Bounds on the charge dispersion of a superconducting island with Josephson energy 5 cos φ − 2 cos 2φ − 20 cos 6φ

A superconducting island has H = 4(n − g)² + V in units of its charging energy e²/2C, with V = 5 cos φ − 2 cos 2φ − 20 cos 6φ. The phase φ has period 2π, and n = −i d/dφ counts Cooper pairs, with no cut-off. The offset charge is g. Bound the charge dispersion, Δ, which is the ground energy at g = ½ minus that at g = 0.

Bounds, including derived ones, are rounded outwards (lower ones down, upper ones up). The relative width of Δ's interval comes from the printed numbers.

Gauging g away makes ψ periodic at g = 0 and antiperiodic at g = ½. Let E₀ be the lowest periodic level, and E₊ and E₋ the lowest even and odd antiperiodic ones, so that Δ = min(E₊, E₋) − E₀. In z = cos φ, V = −640z⁶ + 960z⁴ − 364z² + 5z + 22. Each of these states has the sign of a known function G, so μₜ = ∫zᵗ Gψ dφ are moments of a positive measure (Handy and Bessis). Write (H − E)Gh = GR, with primes for d/dz. Then ∫GRψ = 0 for h = zᵗ is their recursion, and their Hankel minors are nonnegative.
For E₀, with G = 1 and μ₀ = 1:
  R = (4z² − 4)h″ + 4zh′ + (−640z⁶ + 960z⁴ − 364z² + 5z + 22 − E)h
  −640μₜ₊₆ + 960μₜ₊₄ − 364μₜ₊₂ + 5μₜ₊₁ + [2(2t² + 11) − E]μₜ − 4t(t − 1)μₜ₋₂ = 0
  μ₆ = (22 − E + 5μ₁ − 364μ₂ + 960μ₄)/640
  μ₇ = (26μ₁ − Eμ₁ + 5μ₂ − 364μ₃ + 960μ₅)/640
  μ₈ = (50 − 3E + 15μ₁ − 1016μ₂ − 2Eμ₂ + 10μ₃ + 2152μ₄)/1280
  μ₄μ₆ − μ₅² = (22μ₄ − Eμ₄ + 5μ₁μ₄ − 364μ₂μ₄ + 960μ₄² − 640μ₅²)/640 ≥ 0
For E₊, with G = cos(φ/2) and μ₀ = 1:
  R = (4z² − 4)h″ + (8z − 4)h′ + (−640z⁶ + 960z⁴ − 364z² + 5z + 23 − E)h
  −640μₜ₊₆ + 960μₜ₊₄ − 364μₜ₊₂ + 5μₜ₊₁ + [(4t² + 4t + 23) − E]μₜ − 4tμₜ₋₁ − 4t(t − 1)μₜ₋₂ = 0
  μ₆ = (23 − E + 5μ₁ − 364μ₂ + 960μ₄)/640
  μ₇ = (−4 + 31μ₁ − Eμ₁ + 5μ₂ − 364μ₃ + 960μ₅)/640
  μ₈ = (53 − 3E − μ₁ − 998μ₂ − 2Eμ₂ + 10μ₃ + 2152μ₄)/1280
  μ₄μ₆ − μ₅² = (23μ₄ − Eμ₄ + 5μ₁μ₄ − 364μ₂μ₄ + 960μ₄² − 640μ₅²)/640 ≥ 0
For E₋, with G = sin(φ/2) and μ₀ = 1:
  R = (4z² − 4)h″ + (8z + 4)h′ + (−640z⁶ + 960z⁴ − 364z² + 5z + 23 − E)h
  −640μₜ₊₆ + 960μₜ₊₄ − 364μₜ₊₂ + 5μₜ₊₁ + [(4t² + 4t + 23) − E]μₜ + 4tμₜ₋₁ − 4t(t − 1)μₜ₋₂ = 0
  μ₆ = (23 − E + 5μ₁ − 364μ₂ + 960μ₄)/640
  μ₇ = (4 + 31μ₁ − Eμ₁ + 5μ₂ − 364μ₃ + 960μ₅)/640
  μ₈ = (53 − 3E + 31μ₁ − 998μ₂ − 2Eμ₂ + 10μ₃ + 2152μ₄)/1280
  μ₄μ₆ − μ₅² = (23μ₄ − Eμ₄ + 5μ₁μ₄ − 364μ₂μ₄ + 960μ₄² − 640μ₅²)/640 ≥ 0

An h with R > 0 contradicts this, and so excludes E. For G = 1 and E = −2,
  h = −z⁸ + 20z⁷ − 10z⁶ − 26z⁵ + 15.6z⁴ + 7z³ − 7z² + 5.6z − 1.8
  h′ = −8z⁷ + 140z⁶ − 60z⁵ − 130z⁴ + 62.4z³ + 21z² − 14z + 5.6
  h″ = −56z⁶ + 840z⁵ − 300z⁴ − 520z³ + 187.2z² + 42z − 14
  R = 640z¹⁴ − 12800z¹³ + 5440z¹² + 35840z¹¹ − 19220z¹⁰ − 36725z⁹ + 22916z⁸ + 16950z⁷ − 12832.4z⁶ − 3678z⁵ + 3427.8z⁴ + 426.6z³ − 345.6z² − 20.2z + 12.8
R is positive for −1 < z < 1, with minimum 0.058 at z ≈ −0.954. Here h changes sign at z ≈ 0.427. Kept only where h < 0, so that hR < 0, the test function is a trial state of energy below E, so E₀ < −2.
For G = sin(φ/2) and E = −8,
  h = z⁶ − 1.4z⁴ + 0.6z² + 0.1z + 0.22
  h′ = 6z⁵ − 5.6z³ + 1.2z + 0.1
  h″ = 30z⁴ − 16.8z² + 1.2
  R = −640z¹² + 1856z¹⁰ − 2092z⁸ − 59z⁷ + 1143.8z⁶ + 113z⁵ − 282.6z⁴ − 55.8z³ + 20.62z² + 9.8z + 2.42
R is positive for −1 < z < 1, with minimum 0.099 at z ≈ −0.811. As h > 0 too, the local energy E + R/h exceeds E, and E₋ > −8 (Barta).
The table has the best bounds found as more moments are used, each with an exactly checked h. Diagonalization guides the search for E.

moments up to | E₀ | E₊ | E₋ | Δ | seconds
z⁶ | [−27.2, 23.6] | [−26.2, 24.5] | [−26.2, 24.4] | ≤ 51.6 | 0.09
z⁸ | [−23.1, 17.4] | [−18.1, 23.0] | [−22.8, 17.6] | ≤ 40.7 | 0.08
z¹⁰ | [−22.7, 17.4] | [−16.9, 22.2] | [−19.7, 17.1] | ≤ 39.8 | 0.09
z¹² | [−7.7, 2.6] | [−2.4, 3.8] | [−6.9, 1.9] | ≤ 9.6 | 0.1
z¹⁶ | [−5.6, −2.7] | [0.2, 2.9] | [−5.3, −2.9] | ≤ 2.7 | 0.1
z²⁰ | [−4.218, −4.154] | [1.533, 1.587] | [−4.173, −4.114] | ≤ 0.104 | 0.2
z²⁴ | [−4.1906, −4.1813] | [1.5569, 1.5611] | [−4.1453, −4.1417] | [0.0360, 0.0489] | 0.3
z²⁸ | [−4.18613, −4.18571] | [1.55896, 1.55935] | [−4.14375, −4.14344] | [0.04196, 0.04269] | 0.6
z³² | [−4.1859203, −4.1859172] | [1.5591549, 1.5591569] | [−4.1435964, −4.1435939] | [0.0423208, 0.0423264] | 0.8

The last interval for Δ has a width of 1.3×10⁻⁴ times its midpoint. At g = ½ the ground state is odd about φ = 0 in this gauge, and the first excitation energy lies in [5.7027488, 5.7027533].

The same method gives Δ as the capacitance is scaled, with V and the unit of energy kept.

factor | Δ
0.5 | [0.440785, 0.440882]
1 | [0.0423208, 0.0423264]
2 | [0.00078513, 0.00078532]
3 | [0.00001645, 0.00001725]